Extending a lower bound as orbitals are added: 6 electrons in 6 orbitals of the singlet [CH]C#CC#N with its C1–C2 bond stretched to 1.70 Å

The singlet C₄HN (SMILES [CH]C#CC#N, with its heavy atoms numbered from the left), with its C1–C2 bond stretched from 1.24 to 1.70 Å. It lies along z. Bond lengths in Å: C2–C3 1.29. We keep 6 electrons in 6 localized RHF/6-31G orbitals, and freeze the other 26. Filled in the mean field: 1 = σ(C1–C2), 2 = πy(C2–C3), 3 = px(C1). Empty: 4 = py(C1), 5 = πy*(C2–C3), 6 = σ*(C1–C2).

Let a_p and b_p remove an up and a down electron from orbital p, and E_pq = a_p†a_q + b_p†b_q. Then H = Σ h_pq E_pq + ½ Σ (pq|rs) (E_pq E_rs − δ_qr E_ps) is defined by these rounded integrals, with h_pq = h_qp and (pq|rs) = (qp|rs) = (rs|pq). Any others are set to zero. That can drop small repulsion integrals, apart from their mean field, which we add to h. With that and the rounding, this H is only a model of the active space. Energies are in millihartree.
h11 = −2945, h22 = −2079, h33 = −2224, h44 = −2241, h55 = −1637, h66 = −2328, h16 = −20, h24 = −69, h25 = −322, h45 = 15
(11|11) = 621, (11|22) = 364, (11|33) = 442, (11|44) = 454, (11|55) = 345, (11|66) = 620, (22|22) = 443, (22|33) = 244, (22|44) = 251, (22|55) = 456, (22|66) = 376, (33|33) = 521, (33|44) = 499, (33|55) = 225, (33|66) = 467, (44|44) = 592, (44|55) = 228, (44|66) = 489, (55|55) = 514, (55|66) = 358, (66|66) = 662
(12|12) = 26, (13|13) = 43, (14|14) = 33, (15|15) = 24, (16|16) = 164, (23|23) = 2, (24|24) = 24, (25|25) = 130, (26|26) = 18, (34|34) = 27, (36|36) = 30, (45|45) = 6, (46|46) = 36, (56|56) = 21
(11|16) = −6, (11|24) = 17, (11|25) = 111, (11|45) = −22, (22|16) = −82, (22|24) = −45, (22|25) = 22, (22|45) = −12, (33|16) = 101, (33|24) = 48, (33|25) = 50, (33|45) = −12, (44|16) = 118, (44|24) = 63, (44|25) = 53, (44|45) = −14, (55|16) = −88, (55|24) = −51, (55|25) = −29, (55|45) = −3, (66|16) = 3, (66|24) = 17, (66|25) = 116, (66|45) = −27
(12|14) = 12, (12|15) = 23, (12|26) = −17, (12|46) = 16, (12|56) = −20, (13|36) = 28, (14|15) = 5, (14|26) = 5, (14|46) = 32, (15|26) = −17, (15|46) = 10, (15|56) = −21, (16|24) = 43, (16|25) = −39, (16|45) = 10, (23|34) = 5, (24|25) = 3, (24|45) = 2, (25|45) = −26, (26|56) = 18, (46|56) = −7

We have numbered the empty orbitals roughly in order of falling occupation, from a preliminary diagonalization of the whole active space. We begin with orbitals 1 to 5, dropping every term of H that has another, and then bring back orbital 6. H, E₀, the operators and the sums over orbitals always refer to the orbitals kept so far.

E₀ is the lowest energy of this finite-basis H for 6 electrons with total spin 0. ⟨H⟩ is linear in the moments γ_pq = ⟨E_pq⟩ and Γ(pq|rs) = ⟨E_pq E_rs⟩ − δ_qr γ_ps, the spin-free one- and two-electron reduced density matrices (RDMs). As H is real, we can take the state to be real, with γ_pq = γ_qp and Γ(pq|rs) = Γ(rs|pq) = Γ(qp|sr). Minimizing ⟨H⟩ over all values of the moments that meet a chosen set of necessary conditions is a semidefinite program, and gives a lower bound (the variational 2-RDM method, or bootstrap).

Our operators are the excitations E_pq, the triplet excitations M_pq = √6 b_p†a_q, the singlet pairs S_pq = b_q a_p + b_p a_q, the triplet pairs T_pq = √6 a_q a_p, the hole pairs S† and T†, and c_p = √2 a_p and c†. The square roots only clear fractions. Averaging a state over all directions of its spin leaves γ and Γ unchanged, so we always do so, for trial states too. Then γ and Γ determine the averages of our operators' products. Normal ordering gives
⟨E_pq†E_rs⟩ = δ_pr γ_qs + Γ(qp|rs)
⟨M_pq†M_rs⟩ = 3δ_pr γ_qs − Γ(qp|rs) − 2Γ(qs|rp)
⟨S_pq†S_rs⟩ = Γ(pr|qs) + Γ(ps|qr)
For holes, add 2δ_pq w_rs + 2δ_rs w_pq − δ_ps w_rq − δ_rq w_ps to each Γ(pq|rs), where w = δ − γ.

The N-representability conditions that we impose are:
- Sum rules, two for the number of electrons and one for the total spin: Σ γ_pp = 6, Σ_r Γ(pq|rr) = 5γ_pq and Σ_r Γ(pr|rq) = −γ_pq.
- Box bounds: 0 ≤ γ_pp ≤ 2, 0 ≤ Γ(pp|qq) ≤ 4, and any other γ is within ±1 and Γ within ±2.
- ⟨A†A⟩ ≥ 0 for each single operator A above.
- The square O†O has ⟨O†O⟩ ≥ 0 for every real combination O of the operators in a chosen basis, so that their moment matrix ⟨A†B⟩ is positive semidefinite. It has a block for each type of operator, and the constant 1 counts as type E. Complete blocks give the P (S, T), Q (S†, T†) and G (E, M) conditions.

This H is small enough to diagonalize, so we do that first. To make a trial state, we take the main kets of the exact lowest state, and optimize and round their amplitudes. This trial state, which we don't normalize, gives an upper bound. In its kets, pq creates the singlet pair a_p†b_q† + a_q†b_p†, and pp creates a_p†b_p†.
ψ = 50|11 22 33⟩ − 18|11 22 44⟩ − 8|11 33 55⟩ − 3|11 22 45⟩ + 3|11 44 55⟩ + |11 24 55⟩ − |11 25 33⟩ − |11 33 44⟩ − |11 33 45⟩ − |22 33 44⟩
Its energy is U ≈ −8884.787, and its correlation energy, counted from its first ket, is 32. The orbitals hold 2.00, 1.95, 1.76, 0.24 and 0.06 electrons, each rounded separately. By the gap we mean U minus the lower bound, and by a gain or loss a rise or fall of the lower bound. We also solve with complete blocks beforehand, and use that bound and E₀ to judge our progress and decide when to stop.

We start with these operators in the basis:
Complete blocks: M, T
The bound is then −9265.

At each step we look for single operators or small groups that would rule out the current minimizer, and shortlist them, mainly by cheap estimates that use ψ. We try each candidate by solving again, and keep the one that raises the bound most per operator. Those that we show or work through are picked afterwards: the winner, and a sample that favours large gains and violations. Choices are made before rounding, and ties or very near ties are broken arbitrarily. Gains, losses and computed bounds follow from the rounded gaps, so a very small gain or loss shows as zero. Moments, matrix entries, weights and other diagnostics are each rounded from unrounded values, so they can disagree in the last digits, or show as zero when small. Numbers are computed in floating point unless they are called proved. Proved bounds are rounded outwards, and the windows between them come from the printed numbers, as do percentages. By the minimizer we mean the optimal moments, taken near their analytic centre if they aren't unique.

The dual solution is a certificate: it writes ⟨H⟩ as the bound plus nonnegative terms, such as weighted squares. A term's slack is its value in ψ, so the slacks add up to the gap and show where the bound, or ψ, falls short. In a tight certificate, an operator's square can therefore have a large weight only if the operator nearly annihilates ψ. A certificate's split into squares isn't unique, so squares that we quote in different places can come from different splits. If a square averages to −v at the minimizer, forcing it up to zero should raise the bound by about kv²/2, where k is its stiffness. A new operator often gains more than that, since it allows other squares too. One extra solve gives the stiffness of every square: 1/k = gᵀ(∇²Φ)⁻¹g, where g is the gradient of that average with respect to the independent moments, and Φ = −μ Σ log det is the interior-point solver's barrier, summed over the blocks and scalar inequalities, at the central path's point with μ = gap/200. These estimates can be a poor guide, so we leave them out at steps where box bounds account for much of the gap.

Step 1. The gap is 380. We try 22 candidates, and show 9.
Terms with most slack, taking at most one from each block: the square of M42 + 0.83 M52 − 0.82 M25 − 0.64 M54 + … with weight 20 has 158.
(a) The minimizer has γ55 = 1.01 (0.06 in ψ), Γ(22|22) = 0.19 (1.95 in ψ), Γ(25|25) = −0.99 (−0.31 in ψ; coefficient 130 in ⟨H⟩, counting every term with this moment), γ22 = 1.01 and Γ(55|55) = 0.06. For O = S55† + 0.9 S22†,
⟨O†O⟩ = [4 − 4γ55 + 2Γ(55|55)] + 0.81[4 − 4γ22 + 2Γ(22|22)] + 3.6Γ(25|25) = 0.08 + 0.28 − 3.56 = −3.20, against 2.8 in ψ.
Adding S22† and S55† would give the enlarged matrix the lowest eigenvalue −1.8, whose eigenvector's square has stiffness 180, which suggests a gain of 292. They gain 122.
(b) The minimizer has Γ(25|55) = 0.69 (0.01 in ψ; coefficient −58 in ⟨H⟩), Γ(22|55) = 0.05 and Γ(25|52) = −0.03. For O = S25 − S55,
⟨O†O⟩ = [Γ(22|55) + Γ(25|52)] + 2Γ(55|55) − 4Γ(25|55) = 0.02 + 0.12 − 2.76 = −2.62, against 0.08 in ψ.
Adding S25 and S55 would give eigenvalue −1.3 and stiffness 250, so we expect 211. They gain 61.
Gains from other candidates: E22 and E33 → 2; E22, E33 and E55 → 143; E22 and E44 → 1; S22 and S25 → 45; S22 and S55 → 122; S22† and S25† → 52; S33† and S44† → 27.
We keep S22† and S55†.

Step 2. The gap is 257.8. We try 22 candidates, and show 10.
Slack in each block or other part of the certificate, leaving out any that rounds to zero: single operators 2, M 163, S† 85, T 8.
Terms with most slack: the square of S22† + 0.83 S55† with weight 49 has 84; the square of M42 + 0.81 M22 + 0.55 M55 + 0.49 M33 + … with weight 13 has 66.
The off-diagonal moments that lower the minimizer's energy most, relative to ψ, are γ25 = 0.04 (−0.03 in ψ; coefficient −644 in ⟨H⟩), Γ(24|55) = 0.42 (0.00 in ψ; coefficient −102 in ⟨H⟩) and Γ(24|44) = −0.30 (0.00 in ψ; coefficient 126 in ⟨H⟩).
add | lowest eigenvector of the enlarged matrix | eigenvalue −v | eigenvector's square in ψ | k | kv²/2 | gain
E22, E33, E55 | 0.7 E33 − 0.5 E22 − 0.5 E55 | −0.80 | 0.33 | 290 | 93 | 56.9
E33, E44, E55 | 0.7 E55 − 0.5 E44 − 0.5 E33 | −0.64 | 0.83 | 210 | 43 | 39.5
S24, S33, S44 | 0.7 S33 + 0.7 S44 + 0.3 S24 | −1.4 | 0.82 | 71 | 70 | 18.1
S25, S45 | S25 − 0.3 S45 | −0.083 | 0.0074 | 750 | 2.6 | 3.0
S25, S55 | 0.7 S25 − 0.7 S55 | −0.87 | 0.035 | 300 | 114 | 41.8
S11† | 0.7 S11† + 0.6 S22† + 0.5 S55† | −0.41 | 0.62 | 130 | 11 | 10.1
S24†, S33†, S44† | 0.7 S33† + 0.6 S44† + 0.3 S24† + 0.1 S22† + … | −1.6 | 0.55 | 74 | 95 | 46.7
S25† | 0.8 S25† − 0.4 S55† + 0.3 S22† | −0.74 | 0.83 | 140 | 38 | 35.2
S33†, S44† | 0.7 S33† + 0.6 S44† + 0.2 S22† + 0.1 S55† | −1.4 | 0.54 | 83 | 81 | 38.2
T23†, T34† | T34† − 0.3 T23† | −0.16 | 0.017 | 230 | 2.9 | 5.5
We keep S25†, which puts a singlet pair into πy(C2–C3) and πy*(C2–C3). Since S25† puts an electron into the nearly full πy(C2–C3), it nearly annihilates ψ, and its square averages to only 0.0027 there. The new certificate has S25† in the square of S25† − 0.14 S55† + 0.06 S22†, with weight 145, and its cross terms with S25† supply 34 of the coefficient 44 of Γ(22|25) in ⟨H⟩.

Step 3. The gap is 222.6. We try 22 candidates, and show 8.
(a) The minimizer has Γ(33|33) = 0.12 (1.76 in ψ), γ44 = 0.95 (0.24 in ψ), γ33 = 1.06, Γ(34|34) = −0.65 and Γ(44|44) = 0.19. For O = S33† + 0.8 S44†,
⟨O†O⟩ = [4 − 4γ33 + 2Γ(33|33)] + 0.64[4 − 4γ44 + 2Γ(44|44)] + 3.2Γ(34|34) = 0.00 + 0.37 − 2.08 = −1.71, against 0.71 in ψ.
Adding S33† and S44† would give eigenvalue −1.2 and stiffness 79, so we expect 57. They gain 33.0, and separately they gain 2.8 and 14.3.
(b) The minimizer has Γ(33|55) = 1.36 (0.09 in ψ) and Γ(44|55) = 1.09 (0.02 in ψ). For A = E33, B = E55, C = E22 and D = E44,
⟨A†A⟩ = γ33 + Γ(33|33) = 1.17
⟨A†B⟩ = Γ(33|55) = 1.36, ⟨B†B⟩ = γ55 + Γ(55|55) = 0.98
⟨A†C⟩ = Γ(22|33) = 1.55, ⟨B†C⟩ = Γ(22|55) = 0.14, ⟨C†C⟩ = γ22 + Γ(22|22) = 1.79
⟨A†D⟩ = Γ(33|44) = 0.18, ⟨B†D⟩ = Γ(44|55) = 1.09, ⟨C†D⟩ = Γ(22|44) = 1.46, ⟨D†D⟩ = γ44 + Γ(44|44) = 1.14
So O = A − B − 0.9C + 0.9D has ⟨O†O⟩ = −4.7, against 0.07 in ψ.
Adding E22, E33, E44 and E55 would give eigenvalue −1.3 and stiffness 170, so we expect 144. They gain 96.0.
(c) The minimizer has γ55 = 0.86 (0.06 in ψ), Γ(12|15) = −0.17 (0.00 in ψ; coefficient 46 in ⟨H⟩), γ11 = 1.93, γ22 = 1.20, Γ(11|11) = 1.90, Γ(22|55) = 0.14 and Γ(25|52) = −0.06. For O = S25† + 0.9 S11†,
⟨O†O⟩ = [2 − γ22 − γ55 + Γ(22|55) + Γ(25|52)] + 0.81[4 − 4γ11 + 2Γ(11|11)] + 3.6Γ(12|15) = 0.02 + 0.06 − 0.61 = −0.53, against 0.004 in ψ.
Adding S11† would give eigenvalue −0.56 and stiffness 160, so we expect 25. It gains 11.9.
Gains from other candidates: E12 and E15 → 2.4; E33, E44 and E55 → 20.4; S33 and S44 → 11.0; S24† → 19.2; S24†, S33† and S44† → 36.9.
We keep E22, E33, E44 and E55. The sum E22 + E55 counts the electrons in πy(C2–C3) and πy*(C2–C3) together, and that number fluctuates much less than its parts: its variance is 0.0089 in ψ, against 0.10 for E22 alone. The new certificate has E22 in the square of E33 − 0.99 E55 − 0.83 E22 + 0.52 E44, with weight 57.

In tables, O combines the new operators, and perhaps some already in the basis, so that its square has a negative average at the minimizer.

Steps 4 to 8, showing only what we keep:
step | gap | add | O | ⟨O†O⟩ | in ψ | gain
4 | 126.6 | E24 | E24 + E33 − 0.8 E55 − 0.6 E22 | −1.5 | 0.75 | 63.3
5 | 63.3 | S24† | S22† − 0.8 S24† + 0.5 S55† | −0.78 | 0.47 | 22.4
6 | 40.9 | S22, S25, S55 | S55 − 0.8 S25 + 0.2 S22 | −0.54 | 0.011 | 20.4
7 | 20.51 | S11†, S33†, S44† | S33† + 0.9 S22† + 0.7 S44† + 0.6 S11† | −1.5 | 0.46 | 9.76
8 | 10.75 | E54 | E55 + 0.6 E22 − 0.6 E33 − 0.6 E44 − 0.5 E54 | −0.067 | 0.034 | 3.18

With 16 operators added, the gap is 7.57. We stop here to keep the program small. We try removing each operator in turn, and drop 20 that add little. We keep these, with a gap of 7.70:
Block E: E22, E24, E33, E44, E54, E55
Block M: all but M11, M13, M21, M23, M31, M32, M34, M35, M43 and M53
Block S: S22, S25, S55
Block S†: S11†, S22†, S24†, S25†, S33†, S44†, S55†

The sum-of-squares certificate for the conditions that we chose, rounded to rational numbers and verified in exact arithmetic, proves E₀ ≥ −8892.49.

With the trial state, we have proved −8892.49 ≤ E₀ ≤ −8884.78, a window of 7.71, or 24% of ψ's correlation energy. Our earlier diagonalization gave E₀ ≈ −8885.22, so the lower bound is off by 7.27 and the upper by 0.44.

Now bring back orbital 6, σ*(C1–C2). That can lower E₀, so the last lower bound need not hold.

As before, we first diagonalize H, solve with complete blocks, and make a trial state:
ψ = 100|11 22 33⟩ − 34|11 22 44⟩ − 16|11 33 55⟩ − 11|22 33 66⟩ − 6|11 22 45⟩ + 5|11 44 55⟩ + 4|22 44 66⟩ − 3|11 33 44⟩ − 3|11 33 45⟩ − 3|12 33 56⟩ − 3|16 24 33⟩ − 2|11 22 66⟩ + 2|11 24 33⟩ + 2|11 24 55⟩ + 2|33 55 66⟩ + |12 44 56⟩ + |16 33 44⟩ + |16 33 45⟩ − |22 33 55⟩
Its energy is U ≈ −8909.381, and its correlation energy, counted from its first ket, is 56. The orbitals hold 1.97, 1.94, 1.78, 0.22, 0.06 and 0.03 electrons.

With the basis that we have, the bound is −13539.

No operator in the basis acts on the new orbital yet. So for as long as box bounds account for over 30% of the gap, we try whole classes of operators that do, and keep the class that gains most per operator if it closes at least a fifth of the gap. The gap is 4630.
Terms with most slack: 230(2 + Γ(16|44)) has 458; 196(2 + Γ(16|33)) has 390; 182(2 − Γ(16|55)) has 365.
Off the diagonal, the energy is lowered most by Γ(16|44) = −2 (0.00 in ψ; coefficient 236 in ⟨H⟩), Γ(25|66) = −2 (0.00 in ψ; coefficient 232 in ⟨H⟩) and Γ(16|33) = −2 (−0.01 in ψ; coefficient 202 in ⟨H⟩).
add | gain
E16, E26, E36, E46, E56 | 1843
E16, E26, E36, E46, E56, E61, E62, E63, E64, E65, E66 | 2640
E61, E62, E63, E64, E65 | 1416
M16, M26, M36, M46, M56 | 2049
M16, M26, M36, M46, M56, M61, M62, M63, M64, M65, M66 | 3384
M61, M62, M63, M64, M65 | 2065
S16, S26, S36, S46, S56, S66 | 636
S16†, S26†, S36†, S46†, S56†, S66† | 1211
T16, T26, T36, T46, T56 | 143
T16†, T26†, T36†, T46†, T56† | 25
We keep M61, M62, M63, M64 and M65.

The gap is 2565.
Off the diagonal, the energy is lowered most by Γ(16|44) = −2 (0.00 in ψ; coefficient 236 in ⟨H⟩), Γ(25|66) = −2 (0.00 in ψ; coefficient 232 in ⟨H⟩) and Γ(16|33) = −2 (−0.01 in ψ; coefficient 202 in ⟨H⟩).
add | gain
E16, E26, E36, E46, E56 | 981
E16, E26, E36, E46, E56, E61, E62, E63, E64, E65, E66 | 1622
E61, E62, E63, E64, E65 | 798
M16, M26, M36, M46, M56 | 1130
M16, M26, M36, M46, M56, M66 | 1319
S16, S26, S36, S46, S56, S66 | 373
S16†, S26†, S36†, S46†, S56†, S66† | 773
T16, T26, T36, T46, T56 | 113
T16†, T26†, T36†, T46†, T56† | 73
We keep M16, M26, M36, M46 and M56.

We try the classes once more, but the one that gains most per operator would close less than a fifth of the gap, so we leave it out.

Step 1. The gap is 1435. We try 31 candidates.
Slack by part: box bounds 797, single operators 64, E 10, M 430, S 8, S† 126.
Terms with most slack: 214(2 + Γ(16|33)) has 427; the square of M12 − 0.92 M41 + 0.91 M46 + 0.62 M26 + … with weight 27 has 209.
Off the diagonal, the energy is lowered most by Γ(25|66) = −2 (0.00 in ψ; coefficient 232 in ⟨H⟩), Γ(16|44) = −1.95 (0.00 in ψ; coefficient 236 in ⟨H⟩), Γ(16|33) = −2 (−0.01 in ψ; coefficient 202 in ⟨H⟩) and Γ(16|22) = 1.73 (0.00 in ψ; coefficient −164 in ⟨H⟩).
As a check, we then solve for each operator not yet in block E, with these gains: the constant → 37; E11 → 91; E12 → 0; E13 → 0; E14 → 0; E15 → 0; E16 → 793; E21 → 0; E23 → 0; E25 → 190; E26 → 0; E31 → 0; E32 → 0; E34 → 0; E35 → 0; E36 → 0; E41 → 0; E42 → 8; E43 → 0; E45 → 7; E46 → 0; E51 → 0; E52 → 108; E53 → 0; E56 → 0; E61 → 791; E62 → 0; E63 → 0; E64 → 0; E65 → 0; E66 → 49.
The best of these is also the best of our candidates. We keep E16, which moves an electron from σ*(C1–C2) to σ(C1–C2). Since E16 puts an electron into the nearly full σ(C1–C2), it nearly annihilates ψ, and its square averages to only 0.033 there. The new certificate has E16 in the square of E16 + 0.69 E33 + 0.63 E44 − 0.62 E22 + …, with weight 132, and its cross terms with E16 supply 182 of the coefficient 202 of Γ(16|33) in ⟨H⟩.

Step 2. The gap is 642. We try 28 candidates, and show 9.
Terms with most slack: 56(2 + Γ(13|63)) has 112; the square of S11† + 0.93 S55† + 0.85 S44† + 0.66 S22† + … with weight 17 has 95.
Off the diagonal, the energy is lowered most by Γ(25|66) = −2 (0.00 in ψ; coefficient 232 in ⟨H⟩), Γ(16|33) = −0.60 (−0.01 in ψ; coefficient 202 in ⟨H⟩), Γ(16|16) = −0.94 (−0.22 in ψ; coefficient 164 in ⟨H⟩) and Γ(13|63) = −2 (0.00 in ψ; coefficient 56 in ⟨H⟩).
add | O | ⟨O†O⟩ | in ψ | gain
E11 | E16 − 0.9 E11 + 0.8 E33 | −3.4 | 0.45 | 130
E52 | E52 − 0.8 E33 | −2.1 | 4.2 | 149
E61 | E61 + 0.7 E24 + 0.7 E54 | −1.8 | 1.9 | 194
M11 | M11 + 0.8 M16 | −8.1 | 0.07 | 117
M13 | M36 − 0.9 M13 | −10 | 0.1 | 135
M66 | M66 − 0.8 M16 | −6.9 | 0.07 | 117
S16 | S16 − 0.9 S25 | −1.4 | 0.02 | 94
S16, S33 | S16 + 0.9 S33 | −6.8 | 2.9 | 205
S16† | S16† + S33† | −7.9 | 0.45 | 281
We keep S16†, which puts a singlet pair into σ(C1–C2) and σ*(C1–C2).

Step 3. The gap is 361. We try 27 candidates, and show 7.
Terms with most slack: the square of M26 + 0.81 M46 + 0.7 M14 + 0.64 M12 + … with weight 21 has 48; 19(2 + Γ(14|51)) has 37; 16(2 − Γ(26|64)) has 32.
Off the diagonal, the energy is lowered most by Γ(25|66) = −1.54 (0.00 in ψ; coefficient 232 in ⟨H⟩), Γ(16|33) = −0.52 (−0.01 in ψ; coefficient 202 in ⟨H⟩) and Γ(16|24) = −1.23 (−0.10 in ψ; coefficient 86 in ⟨H⟩).
add | O | ⟨O†O⟩ | in ψ | gain
E11 | E11 − 0.9 E33 − 0.9 E54 | −3.2 | 0.55 | 72
E61 | E24 + 0.8 E61 + 0.5 E33 | −0.88 | 2.1 | 113
M11 | M11 − M24 | −4.6 | 0.05 | 85
M21 | M46 + 0.9 M21 + 0.6 M56 − 0.4 M14 | −0.74 | 0.21 | 19
M66 | M24 + M66 | −5.0 | 0.05 | 85
T14, T15 | T14 − 0.9 T15 | −5.5 | 0.55 | 38
T26, T46, T56 | T26 + 0.8 T46 + 0.8 T56 | −11 | 0.1 | 86
We keep E61, which moves an electron from σ(C1–C2) to σ*(C1–C2).

Step 4. The gap is 247.7. We try 26 candidates, and show 11.
Terms with most slack: 24(2 − Γ(26|64)) has 48; 19(2 + Γ(14|51)) has 37.
(a) The minimizer has Γ(12|41) = −1.85 (−0.03 in ψ; coefficient 24 in ⟨H⟩), γ22 = 1.51, γ24 = 0.05, γ44 = 0.81, Γ(12|21) = −1.47 and Γ(14|41) = −0.42. For O = E12 + 0.9 E14,
⟨O†O⟩ = [γ22 + Γ(12|21)] + 0.81[γ44 + Γ(14|41)] + 1.8[γ24 + Γ(12|41)] = 0.04 + 0.32 − 3.24 = −2.88, against 0.04 in ψ.
Adding E12 and E14 gains 37.8, though neither helps alone.
(b) The minimizer has γ11 = 1.71, Γ(11|11) = 1.71, Γ(11|24) = 1.10, Γ(22|44) = 1.13 and Γ(24|42) = −0.15. For O = M11 − 0.9 M24,
⟨O†O⟩ = [3γ11 − 3Γ(11|11)] + 0.81[3γ44 − 2Γ(22|44) − Γ(24|42)] + 1.8[Γ(11|24) + 2Γ(12|41)] = 0.00 + 0.26 − 4.68 = −4.42, against 0.04 in ψ.
Adding M11 would constrain Γ(14|51), whose box-bound term has slack 37. It gains 96.2.
(c) The minimizer has Γ(16|42) = 0.42 (0.01 in ψ; coefficient 86 in ⟨H⟩), Γ(16|24) = −0.52 (−0.10 in ψ; coefficient 86 in ⟨H⟩), γ66 = 0.29, Γ(16|61) = 0.02 and Γ(24|24) = −0.12. For O = E16 − 0.5 E24 + 0.3 E42,
⟨O†O⟩ = [γ66 + Γ(16|61)] + 0.25[γ44 + Γ(24|42)] + 0.09[γ22 + Γ(24|42)] − Γ(16|42) + 0.6Γ(16|24) − 0.3Γ(24|24) = 0.310 + 0.165 + 0.122 − 0.420 − 0.312 + 0.036 = −0.099, against 0.13 in ψ.
Adding E42 gains 14.3.
Gains from other candidates: E12, E14 and E15 → 88.8; E25 → 52.8; E52 → 36.1; M13 → 4.0; M66 → 96.2; S66 → 3.5; S66† → 12.0; T26 and T46 → 40.7.
We keep M11, which flips the spin in σ(C1–C2).

Step 5. The gap is 151.5. We try 26 candidates.
Slack by part: single operators 6, E 40, M 75, S 4, S† 27.
Terms with most slack: the square of E16 − 0.91 E55 + 0.86 E33 + 0.81 E44 + … with weight 61 has 39; the square of M46 + 0.97 M12 − 0.77 M15 + 0.73 M26 + … with weight 17 has 30; the square of S16† − 0.54 S25† + 0.47 S22† + 0.25 S44† + … with weight 72 has 19.
Off the diagonal, the energy is lowered most by Γ(25|66) = −0.53 (0.00 in ψ; coefficient 232 in ⟨H⟩), Γ(11|25) = −0.31 (0.00 in ψ; coefficient 222 in ⟨H⟩), Γ(25|52) = −0.53 (−0.01 in ψ; coefficient 130 in ⟨H⟩) and Γ(16|25) = 0.84 (0.06 in ψ; coefficient −78 in ⟨H⟩).
As a check, we then solve for each operator not yet in block E, with these gains: the constant → 22.2; E11 → 6.9; E12 → 0.0; E13 → 0.0; E14 → 0.0; E15 → 0.0; E21 → 0.0; E23 → 0.0; E25 → 65.6; E26 → 0.0; E31 → 0.0; E32 → 0.0; E34 → 0.0; E35 → 0.0; E36 → 0.0; E41 → 0.0; E42 → 16.8; E43 → 0.0; E45 → 3.4; E46 → 0.0; E51 → 0.0; E52 → 44.7; E53 → 0.0; E56 → 0.0; E62 → 0.0; E63 → 0.0; E64 → 0.0; E65 → 0.0; E66 → 8.0.
The best of these is also the best of our candidates. We keep E25, which moves an electron from πy*(C2–C3) to πy(C2–C3). The new certificate has E25 in the square of E55 + 0.98 E25 − 0.87 E33 − 0.59 E61 + …, with weight 38, and its cross terms with E25 supply −44 of the coefficient −78 of Γ(16|25) in ⟨H⟩.

Step 6. The gap is 85.9. We try 24 candidates, and show 11.
Terms with most slack: the square of E16 − 0.86 E55 + 0.8 E44 − 0.75 E22 + … with weight 68 has 25; the square of M26 + 0.51 M46 − 0.42 M56 + 0.38 M12 + … with weight 28 has 12; the square of S16† + 0.85 S22† + 0.54 S11† − 0.5 S25† + … with weight 31 has 9.
(a) The minimizer has Γ(16|24) = −0.56 (−0.10 in ψ; coefficient 86 in ⟨H⟩), Γ(16|42) = 0.24 (0.01 in ψ; coefficient 86 in ⟨H⟩), γ22 = 1.68, γ44 = 0.70, γ66 = 0.16, Γ(16|61) = 0.01, Γ(24|24) = −0.07 and Γ(24|42) = −0.25. For O = E16 − 0.4 E24 + 0.3 E42,
⟨O†O⟩ = [γ66 + Γ(16|61)] + 0.16[γ44 + Γ(24|42)] + 0.09[γ22 + Γ(24|42)] − 0.8Γ(16|42) + 0.6Γ(16|24) − 0.24Γ(24|24) = 0.170 + 0.072 + 0.129 − 0.192 − 0.336 + 0.017 = −0.140, against 0.13 in ψ.
Adding E42 would give eigenvalue −0.20 and stiffness 410, so we expect 8.2. It gains 14.6.
(b) The minimizer has Γ(33|33) = 0.67 (1.78 in ψ). For A = S11†, B = S33†, C = S44† and D = S66†,
⟨A†A⟩ = 4 − 4γ11 + 2Γ(11|11) = 0.16
⟨A†B⟩ = 2Γ(13|13) = 0.00, ⟨B†B⟩ = 4 − 4γ33 + 2Γ(33|33) = 0.12
⟨A†C⟩ = 2Γ(14|14) = −0.31, ⟨B†C⟩ = 2Γ(34|34) = −0.32, ⟨C†C⟩ = 4 − 4γ44 + 2Γ(44|44) = 1.41
⟨A†D⟩ = 2Γ(16|16) = −0.74, ⟨B†D⟩ = 2Γ(36|36) = −0.60, ⟨C†D⟩ = 2Γ(46|46) = −0.27, ⟨D†D⟩ = 4 − 4γ66 + 2Γ(66|66) = 3.53
So O = A + B + 0.4C + 0.4D has ⟨O†O⟩ = −0.59, against 0.34 in ψ.
Adding S66† would give eigenvalue −0.31 and stiffness 230, so we expect 11. It gains 12.4.
Gains from other candidates: the constant → 14.2; E11, E45 and E66 → 18.3; E11 and E66 → 14.9; E45 → 4.2; E52 → 4.4; M21 → 7.6; S33 → 0.2; S44 → 0.2; S45 → 6.9.
We keep E42, which moves an electron from πy(C2–C3) to py(C1). The new certificate has E42 in the square of E16 + 0.49 E44 − 0.41 E55 + 0.14 E42 + …, with weight 140, and its cross terms with E42 supply 39 of the coefficient 86 of Γ(16|24) in ⟨H⟩.

Step 7. The gap is 71.3. We try 24 candidates, and show 9.
Off the diagonal, the energy is lowered most by Γ(16|33) = −0.19 (−0.01 in ψ; coefficient 202 in ⟨H⟩), Γ(16|44) = −0.15 (0.00 in ψ; coefficient 236 in ⟨H⟩) and Γ(16|16) = −0.38 (−0.22 in ψ; coefficient 164 in ⟨H⟩).
add | eigenvector | −v | in ψ | k | kv²/2 | gain
1 | 0.5 E55 − 0.4 E24 + 0.3 E22 − 0.6 + … | −0.057 | 0.037 | 2100 | 3.4 | 14.8
E12, E64, E65 | 0.7 E12 − 0.6 E65 + 0.4 E64 | −0.28 | 0.025 | 220 | 8.6 | 11.8
E45 | 0.6 E45 − 0.5 E25 − 0.4 E24 − 0.3 E44 + … | −0.11 | 0.20 | 200 | 1.2 | 1.7
E66 | 0.6 E66 − 0.5 E55 + 0.4 E24 − 0.3 E16 + … | −0.20 | 0.080 | 160 | 3.2 | 5.1
M21 | 0.6 M26 − 0.6 M14 + 0.4 M21 − 0.3 M65 + … | −0.12 | 0.10 | 200 | 1.4 | 2.7
S11, S66 | 0.7 S66 + 0.5 S55 + 0.4 S25 + 0.2 S22 + … | −0.24 | 0.071 | 140 | 4.0 | 6.0
S45 | 0.8 S25 − 0.5 S45 − 0.2 S55 − 0.04 S22 | −0.13 | 0.008 | 360 | 3.0 | 5.4
S66 | 0.6 S66 + 0.6 S25 + 0.5 S55 + 0.2 S22 | −0.14 | 0.060 | 190 | 1.9 | 3.3
S66† | 0.7 S11† + 0.5 S33† − 0.3 S16† + 0.3 S66† + … | −0.34 | 0.20 | 220 | 13 | 14.4
We keep the constant.

Step 8. The gap is 56.5. We try 21 candidates, and show 7.
(a) The minimizer has Γ(16|25) = 0.33 (0.06 in ψ; coefficient −78 in ⟨H⟩) and Γ(25|52) = −0.13 (−0.01 in ψ; coefficient 130 in ⟨H⟩). For A = E25, B = E16, C = E52 and D = E61,
⟨A†A⟩ = γ55 + Γ(25|52) = 0.08
⟨A†B⟩ = Γ(16|52) = −0.051, ⟨B†B⟩ = γ66 + Γ(16|61) = 0.10
⟨A†C⟩ = Γ(25|25) = −0.37, ⟨B†C⟩ = Γ(16|25) = 0.33, ⟨C†C⟩ = γ22 + Γ(25|52) = 1.63
⟨A†D⟩ = Γ(16|25) = 0.33, ⟨B†D⟩ = Γ(16|16) = −0.30, ⟨C†D⟩ = Γ(16|52) = −0.05, ⟨D†D⟩ = γ11 + Γ(16|61) = 1.90
So O = A − 0.7B + 0.3C − 0.3D has ⟨O†O⟩ = −0.16, against 0.11 in ψ.
Adding E52 would give eigenvalue −0.15 and stiffness 320, so we expect 3.6. It gains 10.8.
(b) The minimizer has Γ(33|33) = 1.222 (1.78 in ψ), γ33 = 1.545, γ44 = 0.48, γ66 = 0.10, Γ(34|34) = −0.343, Γ(36|36) = −0.40, Γ(44|44) = 0.03, Γ(46|46) = −0.08 and Γ(66|66) = 0.10. For O = S33† + 0.3 S44† + 0.2 S66†,
⟨O†O⟩ = [4 − 4γ33 + 2Γ(33|33)] + 0.09[4 − 4γ44 + 2Γ(44|44)] + 0.04[4 − 4γ66 + 2Γ(66|66)] + 1.2Γ(34|34) + 0.8Γ(36|36) + 0.24Γ(46|46) = 0.264 + 0.193 + 0.152 − 0.412 − 0.320 − 0.019 = −0.142, against 0.17 in ψ.
Adding S66† would give eigenvalue −0.27 and stiffness 230, so we expect 8.4. It gains 8.1.
Gains from other candidates: E12, E64 and E65 → 5.6; E66 → 0.7; M21 → 1.7; S16 → 0.9; S33, S44 and S66 → 10.9.
We keep E52, which moves an electron from πy(C2–C3) to πy*(C2–C3). To see why E25 and E52 go together, note that E25|11 33 55⟩ = E52|11 22 33⟩. These kets have amplitudes −16 and 100 in ψ, so they cancel in E25 + 0.16 E52. Its square averages to 0.0047 in ψ, against 0.053 for E25 alone. The new certificate has E52 in the square of E25 − 0.98 E44 − 0.96 E16 + 0.26 E52 + 1.78 + …, with weight 59, and its cross terms with E52 supply −30 of the coefficient −78 of Γ(16|25) in ⟨H⟩.

Step 9. The gap is 45.7. We try 21 candidates, and show 7.
Slack by part: box bounds 0.2, single operators 0.9, E 9.9, M 26.6, S 0.2, S† 7.9.
Terms with most slack: the square of E16 + 0.69 E44 + 0.59 E33 − 0.57 + … with weight 168 has 7; the square of M36 − 0.26 M63 with weight 20 has 6.
Off the diagonal, the energy is lowered most by γ24 = 0.17 (0.03 in ψ; coefficient −138 in ⟨H⟩), Γ(16|33) = −0.10 (−0.01 in ψ; coefficient 202 in ⟨H⟩), Γ(22|24) = 0.22 (0.03 in ψ; coefficient −90 in ⟨H⟩) and Γ(16|16) = −0.31 (−0.22 in ψ; coefficient 164 in ⟨H⟩).
add | eigenvector | −v | in ψ | k | kv²/2 | gain
E45 | 0.6 E45 − 0.5 E25 − 0.4 E44 + 0.2 E55 + … | −0.11 | 0.085 | 370 | 2.2 | 3.7
E66 | 0.6 E55 − 0.5 E66 − 0.3 E44 − 0.3 E25 + … | −0.045 | 0.031 | 690 | 0.7 | 1.7
M21 | 0.6 M46 + 0.5 M26 + 0.4 M12 + 0.4 M21 + … | −0.045 | 0.11 | 200 | 0.2 | 0.9
S11 | 0.9 S55 − 0.2 S25 + 0.2 S22 + 0.1 S11 | −0.066 | 0.072 | 490 | 1.1 | 2.9
S11, S44, S66 | 0.6 S66 + 0.6 S55 + 0.5 S44 + 0.2 S11 + … | −0.30 | 0.19 | 81 | 3.6 | 7.8
S33, S44, S66 | 0.7 S44 + 0.6 S66 + 0.4 S33 − 0.1 S55 + … | −0.51 | 0.12 | 72 | 9.4 | 10.9
S66† | 0.6 S33† + 0.6 S11† + 0.3 S22† + 0.3 S66† + … | −0.28 | 0.17 | 260 | 10 | 8.7
We keep S66†, which puts a singlet pair into σ*(C1–C2). Note that S11†|22 33 66⟩ = S66†|11 22 33⟩. These kets have amplitudes −11 and 100 in ψ, so they cancel in S11† + 0.11 S66†. Its square averages to 0.0010 in ψ, against 0.048 for S11† alone. The new certificate has S66† in the square of S11† + 0.52 S33† + 0.38 S22† + 0.27 S66† + …, with weight 27, and its cross terms with S66† supply 30 of the coefficient 164 of Γ(16|16) in ⟨H⟩.

Steps 10 and 11, showing only what we keep:
step | gap | add | O | ⟨O†O⟩ | in ψ | gain
10 | 37.0 | E45 | E25 − E45 + 0.4 E44 + 0.2 E42 + 0.2 E52 | −0.18 | 0.13 | 4.0
11 | 33.0 | S11, S33, S44, S66 | S66 + 0.8 S44 + 0.4 S33 + 0.1 S11 | −0.61 | 0.050 | 10.4

With 24 operators added, the gap is 22.56. We stop here to keep the program small. We try removing each operator in turn, and drop M36, M63 and M65, which add little. The gap is then 22.65.

The sum-of-squares certificate for the conditions that we chose, rounded to rational numbers and verified in exact arithmetic, proves E₀ ≥ −8932.04. These are some of its main squares:
weight | operator | slack
292 | E16 + 0.44 E44 + 0.41 E33 − 0.74 + … | 2.6
264 | E55 + 0.91 E22 + 0.37 E33 − 2.49 + … | 1.6
113 | E25 − 0.25 E45 − 0.22 E33 + 0.49 + … | 1.2
79 | E44 + 0.91 E33 + 0.36 E24 − 2.16 + … | 1.2
58 | S55 − 0.87 S25 + 0.17 S22 + 0.08 S66 + … | 0.7
The sum E33 + E44 counts the electrons in px(C1) and py(C1) together, and that number fluctuates much less than its parts: its variance is 0.017 in ψ, against 0.38 for E44 alone.

With the trial state, we have proved −8932.04 ≤ E₀ ≤ −8909.38, a window of 22.66, or 40% of ψ's correlation energy. Our earlier diagonalization gave E₀ ≈ −8911.10, so the lower bound is off by 20.94 and the upper by 1.72.

Here is a summary, with the gaps that complete blocks would leave, alone and with the T1 and T2 conditions (⟨O†O + OO†⟩ ≥ 0 for every cubic O):
orbitals | operators kept | gap | with P, Q and G | with T1 and T2 too
5 | 31 | 7.70 | 1.688 | 0.438
6 | 52 | 22.65 | 11.38 | 2.043